Temple and Schur bounds for Fe₄ as a sulfide-bridged cubane

Site 1 is Fe³⁺ (s = 5/2); sites 2, 3, 4 are Fe²⁺ (s = 2). H = Σ J Sᵢ·Sⱼ over 6 bonds (model values, cm⁻¹):
J = 280 on 1–2
J = 250 on 1–3
J = 200 on 1–4
J = 55 on 3–4
J = 50 on 2–3, 2–4
Bound E(S), the lowest energy of total spin S, and find the ground state's spin.

Bounds are rounded outwards (lower ones down, upper ones up), and the squared elements w and the terms of Schur's sum are rounded up. Errors and differences come from the printed numbers.

With S(…) summing spins, H is H₀ = 55 S₃·S₄ + 50 S₂·S(3,4) + 250 S₁·S(2,3,4) plus V = 30 S₁·S₂ − 50 S₁·S₄. If S(3,4) and S(2,3,4) have spins a and b, H₀ has Kambe's levels ε = 2.5 a(a+1) − 100 b(b+1) + 125 S(S+1) − 1573.75. Piece by piece,
  30 S₁·S₂ ≥ −30×2×(5/2 + 1) = −210
  −50 S₁·S₄ ≥ −50×(5/2)×2 = −250
So V ≥ −210 − 250 = −460.

By Weyl, a sector's nth level is at least its nth ε − 460; ρ is this bound for n = 2. Its first Kambe state has ⟨H⟩ = η ≥ E, where each bond of V adds J × projection factors × the dot product of the groups it joins. V's squared elements w to other states follow from 6j symbols, and only nonzero ones are listed. Temple gives E ≥ η − Σw/(ρ − η) if η < ρ. The Schur complement gives E ≥ L if L < ρ and Σ w/(ε − 460 − L) ≤ η − L.

S = 7/2, 18 multiplets: (a, b) = (4, 6) at ε = −3755, (3, 5) at −2575, (4, 5) at −2555, (2, 4) at −1590, …
  η = −3755 + 30×(1/3)×(−35/2) − 50×(1/3)×(−35/2) = −10915/3, between −3638.334 and −3638.333, and ρ = −3035.
  To (3, 5) at −2575: w = 50²×455/264 < 4308.8
  To (4, 5) at −2555: w = (2×30 + 50)²×455/792 < 6951.4
  Temple: E ≥ −3638.334 − 11260.2/603.333 ≥ −3657.0.
  Schur: L = −3656.2 works, as 4308.8/621.2 + 6951.4/641.2 ≤ 6.937 + 10.842 = 17.779 ≤ 17.866.

S = 5/2, 18 multiplets: (a, b) = (3, 5) at ε = −3450, (4, 5) at −3430, (2, 4) at −2465, (3, 4) at −2450, …
  η = −3450 + 30×(2/5)×(−15) − 50×(3/10)×(−15) = −3405, and ρ = −3890.
  To (4, 5) at −3430: w = 50²×3/4 = 1875
  To (2, 4) at −2465: w = 50²×55/21 < 6548
  To (3, 4) at −2450: w = (2×30 + 50)²×11/24 < 5546
  To (4, 4) at −2430: w = 50²×1/168 < 14.89
  Temple fails, as η ≥ ρ.
  Schur: L = −3894 works, as 1875/4 + 6548/969 + 5546/984 + 14.89/1004 ≤ 468.75 + 6.76 + 5.64 + 0.02 = 481.17 ≤ 489.

S = 3/2, 15 multiplets: (a, b) = (2, 4) at ε = −3090, (3, 4) at −3075, (4, 4) at −3055, (1, 3) at −2300, …
  η = −3090 + 30×(1/2)×(−25/2) − 50×(1/4)×(−25/2) = −3121.25, and ρ = −3535.
  To (3, 4) at −3075: w = 50²×125/56 < 5581
  To (1, 3) at −2300: w = 50²×81/32 < 6329
  To (2, 3) at −2290: w = (2×30 + 50)²×135/448 < 3647
  To (3, 3) at −2275: w = 50²×9/392 < 57.4
  Temple fails, as η ≥ ρ.
  Schur: L = −3548.5 works, as 5581/13.5 + 6329/788.5 + 3647/798.5 + 57.4/813.5 ≤ 413.41 + 8.03 + 4.57 + 0.08 = 426.09 ≤ 427.25.

Diagonalization certifies −3648.3901 ≤ E(7/2) ≤ −3648.3900. Errors from that upper end, relative to η − E ≈ −3638.333 + 3648.39 = 10.057, with Schur and Ritz keeping the lowest Kambe states exactly:
  Weyl: ≥ −4215 (5634%)
  Temple: ≥ −3657.0 (86%)
  1 state: ≥ −3656.2 (78%), ≤ −3638.333 (100%)
  2 states: ≥ −3653.7 (53%), ≤ −3642.2 (62%)
  3 states: ≥ −3648.433 (0.43%), ≤ −3648.23 (1.6%)
  5 states: ≥ −3648.407 (0.17%), ≤ −3648.339 (0.51%)
  9 states: ≥ −3648.3902 (<0.01%), ≤ −3648.3898 (<0.01%)
Second-order perturbation theory, −3638.333 − 4308.8/1180 − 6951.4/1200 ≈ −3647.78, is too high by 6.1% of η − E.

For other spins Weyl gives E(1/2) ≥ −3135 from (1, 3), E(9/2) ≥ −3090 from (4, 6), E(11/2) ≥ −1715 from (4, 6), and no less for the rest. That leaves S = 5/2 and 7/2 open. With every sector diagonalized, E(7/2) ≤ −3648.39 and any other spin has E ≥ −3434.07, so 7/2 is lowest, by at least 214.32 cm⁻¹.